Is the CCSD density matrix that of any state? HPN⁺ with N–P–H at 120°, (8e, 8o)

The model geometry is linear, with these bond lengths in Å: P–N 1.49; P–H 1.44. From there the angle N–P–H is set to 120°. H is the Coulomb Hamiltonian of 8 electrons in the 8 natural orbitals of a ¹A′ CASSCF/def2-SVP solution, with 7 inner orbitals (6 a′, 1 a″) kept full. This finite model is defined by its integrals in double precision, and its lower bounds say nothing about the continuum.

Orbitals (Cs labels; main atomic weights):
1 (a′): σ(P–N, P–H); P 3s 44%, N 2p 35%
2 (a′): σ(P–N, P–H); P 3p 34%, N 2p 33%, H 1s 24%
3 (a″): π(P–N); N 2p 55%, P 3p 44%
4 (a′): in-plane π(P–N); P 3p 46%, N 2p 36%
5 (a′): in-plane π*(P–N); N 2p 57%, P 3p 22%
6 (a″): π*(P–N); P 3p 55%, N 2p 44%
7 (a′): σ*(P–N, P–H); P 3p 30%, P 3s 20%, N 2p 19%
8 (a′): σ*(P–H); P 3p 47%, H 1s 33%

The determinant Φ with occupations |22220000⟩ lies at −395.1315 hartree. E is H's lowest singlet eigenvalue, in millihartree (mEh) from there, and −E will be called the correlation energy. Which positivity conditions do the CCSD moments break, and does that take the CCSD energy below E?

Energy bounds are rounded outwards (lower ones down, upper ones up), and the Hartree–Fock, MP2, CCSD and CCSD(T) energies towards E. The bounds' gaps, and the percentages that follow, come from the printed numbers.

⟨H⟩ is linear in the one- and two-electron density matrices (the moments), so its minimum under conditions that every state obeys is a lower bound, here certified in interval arithmetic. The minimizing moments are called the optimum. With annihilators a, occupations n = a†a and their total N, ⟨B†B⟩ ≥ 0 for any linear combination B of monomials aa (D), a†a† (Q) or a†a (G). For aaa (T1) or a†aa (T2), the three-electron terms cancel in ⟨B†B + BB†⟩ ≥ 0. The moments are spin-invariant, and obey the sum rules ⟨X(N − 8)⟩ = ⟨XS_z⟩ = 0 for X = 1 or a†a.

Full CI (924 ¹A′ functions) gives a state Ψ with the leading weights |22220000⟩ 0.855, |22202000⟩ 0.041, |22111100⟩ 0.028, |22020200⟩ 0.024, |21211010⟩ 0.0058, |12120110⟩ 0.0042. Ψ proves E ≤ −170.815 and is numerically exact, so a lower bound's gap to that is its own slack. MP2, CCSD (iterated from the CISD amplitudes) and CCSD(T) are floating-point values for the same H, on the restricted Hartree–Fock solution that Φ relaxes to. Its HOMO–LUMO gap is 0.49 hartree. In mEh from Φ, it lies at −7.214, MP2 at −146.576, CCSD at −164.610 and CCSD(T) at −169.256.

The CCSD moments are symmetrized matrix elements between its left (Λ) and right states. They obey the sum rules and give its energy, but since the two states differ, squares need not be positive. Like the optima, they are uncertified. In this selection, n with no arrow counts both spins, and S is an orbital's spin.
rounded mean of | Ψ | CCSD | DQG+T1+T2 | DQG
n₁ | 1.980 | 1.982 | 1.979 | 1.970
n₂ | 1.958 | 1.961 | 1.957 | 1.949
n₃ | 1.894 | 1.903 | 1.889 | 1.867
n₄ | 1.857 | 1.881 | 1.853 | 1.832
n₅ | 0.151 | 0.127 | 0.155 | 0.188
n₆ | 0.106 | 0.096 | 0.111 | 0.123
n₇ | 0.034 | 0.032 | 0.035 | 0.040
n₈ | 0.020 | 0.018 | 0.021 | 0.031
a†₅↑a†₅↓a₄↓a₄↑ | −0.203 | −0.185 | −0.204 | −0.220
a†₆↑a†₆↓a₃↓a₃↑ | −0.162 | −0.158 | −0.165 | −0.172
a†₅↑a†₅↓a₂↓a₂↑ | −0.048 | −0.046 | −0.049 | −0.055
S₃·S₆ | −0.018 | −0.016 | −0.017 | −0.018
S₅·S₆ | −0.018 | −0.018 | −0.020 | −0.028

An eigenvalue is the least value of a condition's mean square over B with coefficients of norm 1. For the CCSD moments:
condition | eigenvalue | its operator B
D | −0.00098 | 0.76 a₆↓a₆↑ − 0.58 a₅↓a₅↑ − 0.13 a₈↓a₅↑ + 0.13 a₈↑a₅↓ + 0.11 a₃↓a₃↑ + …
Q | −0.0010 | 0.75 a†₄↑a†₄↓ − 0.64 a†₃↑a†₃↓ + 0.13 a†₅↑a†₅↓ + …
G | −0.00083 | 0.47 a†₄↑a₅↑ + 0.47 a†₄↓a₅↓ + 0.44 a†₃↑a₆↑ + 0.44 a†₃↓a₆↓ − 0.20 a†₂↑a₇↑ + …
T1 | −0.00024 | 0.62 a₈↑a₄↓a₄↑ − 0.35 a₈↑a₄↑a₂↓ + 0.32 a₅↑a₄↓a₄↑ + 0.30 a₈↑a₄↓a₂↑ − 0.26 a₈↑a₂↑a₁↓ + …
T2 | −0.0016 | 0.41 n₅↑a₄↑ − 0.25 a†₃↑a₆↑a₄↑ + 0.25 n₅↓a₄↑ + 0.22 n₅↓a₅↑ − 0.19 a†₄↓a₅↓a₅↑ + …

CCSD violates D, for example on orbitals 3 [π(P–N)], 5 [in-plane π*(P–N)] and 6 [π*(P–N)]. Take B₁ = a₃↓a₃↑, B₂ = a₅↓a₅↑ and B₃ = a₆↓a₆↑.
rounded mean of | Ψ | CCSD
B₁†B₁ = n₃↑n₃↓ | 0.92574 | 0.93108
B₂†B₂ = n₅↑n₅↓ | 0.05223 | 0.04053
B₃†B₃ = n₆↑n₆↓ | 0.03150 | 0.02757
B₁†B₂ = a†₃↑a†₃↓a₅↓a₅↑ | −0.03383 | −0.03571
B₁†B₃ = a†₃↑a†₃↓a₆↓a₆↑ | −0.16240 | −0.15787
B₂†B₃ = a†₅↑a†₅↓a₆↓a₆↑ | 0.01189 | 0.01258
For B = B₁ − B₂ + 6B₃, the last column gives ⟨B†B⟩ = 0.93108 + 0.04053 + 36×0.02757 + 2×0.03571 − 12×0.15787 − 12×0.01258 = −0.00985, against 0.08815 in Ψ.

CCSD violates Q, for example on orbitals 3 [π(P–N)], 4 [in-plane π(P–N)] and 6 [π*(P–N)]. Take B₁ = a†₆↑a†₆↓, B₂ = a†₄↑a†₄↓ and B₃ = a†₃↑a†₃↓.
rounded mean of | Ψ | CCSD
B₁†B₁ = (1−n₆↑)(1−n₆↓) = 1 − n₆↑ − n₆↓ + n₆↑n₆↓ | 0.9257 | 0.9313
B₂†B₂ = (1−n₄↑)(1−n₄↓) = 1 − n₄↑ − n₄↓ + n₄↑n₄↓ | 0.0504 | 0.0388
B₃†B₃ = (1−n₃↑)(1−n₃↓) = 1 − n₃↑ − n₃↓ + n₃↑n₃↓ | 0.0315 | 0.0277
B₁†B₂ = a₆↓a₆↑a†₄↑a†₄↓ = a†₄↑a†₄↓a₆↓a₆↑ | −0.0286 | −0.0296
B₁†B₃ = a₆↓a₆↑a†₃↑a†₃↓ = a†₃↑a†₃↓a₆↓a₆↑ | −0.1624 | −0.1579
B₂†B₃ = a₄↓a₄↑a†₃↑a†₃↓ = a†₃↑a†₃↓a₄↓a₄↑ | 0.0117 | 0.0123
For B = B₁ − B₂ + 6B₃, the last column gives ⟨B†B⟩ = 0.9313 + 0.0388 + 36×0.0277 + 2×0.0296 − 12×0.1579 − 12×0.0123 = −0.0159, against 0.0781 in Ψ.

CCSD violates G, for example on orbitals 3 [π(P–N)], 4 [in-plane π(P–N)], 5 [in-plane π*(P–N)] and 6 [π*(P–N)]. Take B₁ = a†₆↑a₄↓, B₂ = a†₅↑a₃↓ and B₃ = a†₃↑a₅↓.
rounded mean of | Ψ | CCSD
B₁†B₁ = n₄↓(1−n₆↑) = n₄↓ − n₄↓n₆↑ | 0.89220 | 0.90291
B₂†B₂ = n₃↓(1−n₅↑) = n₃↓ − n₃↓n₅↑ | 0.88851 | 0.89935
B₃†B₃ = (1−n₃↑)n₅↓ = n₅↓ − n₃↑n₅↓ | 0.01679 | 0.01094
B₁†B₂ = a†₄↓a₆↑a†₅↑a₃↓ = −a†₄↓a†₅↑a₆↑a₃↓ | −0.00616 | −0.00668
B₁†B₃ = a†₄↓a₆↑a†₃↑a₅↓ = a†₃↑a†₄↓a₆↑a₅↓ | −0.09983 | −0.09464
B₂†B₃ = a†₃↓a₅↑a†₃↑a₅↓ = −a†₃↑a†₃↓a₅↓a₅↑ | 0.03383 | 0.03571
For B = 2B₁ − B₂ + 20B₃, the last column gives ⟨B†B⟩ = 4×0.90291 + 0.89935 + 400×0.01094 + 4×0.00668 − 80×0.09464 − 40×0.03571 = −0.08589, against 1.85835 in Ψ.

The lower bounds L are:
conditions | L | gap over −E | seconds
DQ | −1063.255 | 522% | 0.2
DQG | −196.129 | 15% | 0.2
DQG+T1 | −181.582 | 6.3% | 0.5
DQG+T1+T2 | −172.732 | 1.1% | 3.8
Each comes with an identity ⟨H⟩ − L = a sum of squares, which holds for any moments that obey the sum rules. Split by condition, the certificates found give, in mEh:
certificate | moments | D | Q | G | T1 | T2 | rounding | ⟨H⟩ − L
DQ | Ψ | 401.964 | 490.476 | – | – | – | 0.000 | 892.440
DQ | CCSD | 405.028 | 493.618 | – | – | – | −0.001 | 898.645
DQG | Ψ | 3.602 | 3.682 | 18.029 | – | – | 0.001 | 25.314
DQG | CCSD | 3.486 | 4.087 | 23.947 | – | – | −0.001 | 31.519
DQG+T1 | Ψ | 0.530 | 0.269 | 4.602 | 5.365 | – | 0.001 | 10.767
DQG+T1 | CCSD | 0.288 | 0.425 | 11.047 | 5.213 | – | −0.001 | 16.972
DQG+T1+T2 | Ψ | 0.006 | 0.033 | 0.662 | 0.000 | 1.215 | 0.001 | 1.917
DQG+T1+T2 | CCSD | 0.018 | 0.148 | 3.425 | 0.000 | 4.531 | 0.000 | 8.122

CCSD is at least 6.205 mEh above E (about 3.6% of −E), although no state has its moments. CCSD(T) is at least 1.559 mEh above E (about 0.91% of −E). MP2 is at least 24.239 mEh above E (about 14% of −E).